A wire network of six cells at flux 3/8 per square

1 · 2
1 3 4
5 6 ·

Equal digits mark the unit squares of one cell, and thin wires follow the cells' outlines. With f = 3/8 flux quanta per square, bound the lowest eigenvalue λ of (−i d/ds − a)², where a is the vector potential along a wire and junctions are Kirchhoff. In a superconductor, λ sets the Little–Parks shift of Tc.

Bounds are rounded outwards (lower ones down, upper ones up). Percentages come from the printed bounds.

From the picture's lower left corner, the junctions are at A(1, 2), B(2, 2), C(3, 2), D(0, 1), E(1, 1), F(2, 1), G(1, 0). A ring of length P whose flux is δ from an integer costs at least (2πδ/P)². Share out each wire's kinetic energy among rings:

cells enclosed | wires | P | flux | level | share | share×level ≥
2 | BC BC′ | 4 | 3/8 | 9π²/256 | 1/4 | 0.0867
3 | AB AE BF EF | 4 | 3/8 | 9π²/256 | 1/4 | 0.0867
4 | BC BF CF | 4 | 3/8 | 9π²/256 | 1/4 | 0.0867
5 | DE DG EG | 4 | 3/8 | 9π²/256 | 1/4 | 0.0867
1, 3, 5 | AB AD BF DG EF EG | 10 | 3/2 | π²/100 | 1/4 | 0.0246
1, 3, 6 | AB AD BF DE EG FG | 10 | 3/2 | π²/100 | 1/4 | 0.0246
1, 5, 6 | AD AE DG EF FG | 10 | 3/2 | π²/100 | 1/2 | 0.0493
2, 3, 4, 6 | AB AE BC′ CF EG FG | 10 | 3/2 | π²/100 | 1/4 | 0.0246

No wire's shares may exceed 1 in all, and each wire collects share×level from every ring through it. The phase θ is for later.

wire | cells beside it | ℓ | θ = 2πf∫x dy | share used | cost per probability
AB | 3 | 1 | 0 | 1 | 0.0867 + 0.0246 + 0.0246 + 0.0246 = 0.1605
AD | 1 | 4 | 3π/4 | 1 | 0.0246 + 0.0246 + 0.0493 = 0.0985
AE | 1, 3 | 1 | −3π/4 | 1 | 0.0867 + 0.0493 + 0.0246 = 0.1606
BC | 2, 4 | 1 | 0 | 1/2 | 0.0867 + 0.0867 = 0.1734
BC′ | 2 | 3 | −3π/4 | 1/2 | 0.0867 + 0.0246 = 0.1113
BF | 3, 4 | 1 | −3π/2 | 1 | 0.0867 + 0.0867 + 0.0246 + 0.0246 = 0.2226
CF | 4 | 2 | −9π/4 | 1/2 | 0.0867 + 0.0246 = 0.1113
DE | 1, 5 | 1 | 0 | 1/2 | 0.0867 + 0.0246 = 0.1113
DG | 5 | 2 | 0 | 1 | 0.0867 + 0.0246 + 0.0493 = 0.1606
EF | 3, 6 | 1 | 0 | 1 | 0.0867 + 0.0246 + 0.0493 = 0.1606
EG | 5, 6 | 1 | −3π/4 | 1 | 0.0867 + 0.0246 + 0.0246 + 0.0246 = 0.1605
FG | 6 | 2 | −3π/2 | 1 | 0.0246 + 0.0493 + 0.0246 = 0.0985

The cheapest wire bounds the whole, so λ ≥ 0.0985, set by AD and FG. From above, London's trial state has constant modulus. If its phase winds (1, 0, 0, 1, 0, 1) times around the cells, its loop currents 2πj obey Kirchhoff's equations, with lengths as resistances and winding − flux as the source:

6j₁ − j₃ − j₅ = 1 − 3/4
4j₂ − j₄ = −3/8
−j₁ + 4j₃ − j₄ − j₆ = −3/8
−j₂ − j₃ + 4j₄ = 1 − 3/8
−j₁ + 4j₅ − j₆ = −3/8
−j₃ − j₅ + 4j₆ = 1 − 3/8

Thus j = (30, −59, −17, 136, −51, 138)/992, and Σj×(right side) = 1811/7936. Times 4π², over the total length 20, this gives λ ≤ 0.4505. The windings (1, 0, 1, 0, 0, 0) give the next-lowest value, 0.4713.

Solving on each wire gives an exact count. The levels below k² number Σ⌊kℓ/π⌋ plus the negative pivots of the Hermitian matrix with diagonal Σ cot kℓ and off-diagonals −Σexp(iθ)/sin kℓ.

Here every kℓ is below π, so only the pivots count.

k | pivots, A to G | count
0.4889 | 3.35, 4.39, 2.09, 1.67, 2.37, 2.37, 0.0029 | 0
0.489 | 3.35, 4.39, 2.08, 1.66, 2.37, 2.36, −0.0079 | 1

The count gives 0.239023 ≤ λ ≤ 0.239121. The rings reach 41% of that upper bound, and London's exceeds it by 88%.

The three methods at this and other fields:

flux f | rings' bound, best shares | λ | London's bound | windings
1/20 | 0.0105 | 0.0178 to 0.0179 | 0.0180 | (0, 0, 0, 0, 0, 0)
1/10 | 0.0410 | 0.0702 to 0.0703 | 0.0718 | (0, 0, 0, 0, 0, 0)
1/5 | 0.108 | 0.215 to 0.216 | 0.237 | (1, 0, 0, 0, 0, 0)
3/10 | 0.138 | 0.257 to 0.258 | 0.388 | (1, 0, 0, 0, 0, 0)
3/8 | 0.0986 | 0.239023 to 0.239121 | 0.451 | (1, 0, 0, 1, 0, 1)
2/5 | 0.0631 | 0.235 to 0.236 | 0.435 | (1, 0, 0, 1, 0, 1)
1/2 | 0.154 | 0.236 to 0.237 | 0.460 | (1, 0, 0, 1, 0, 1)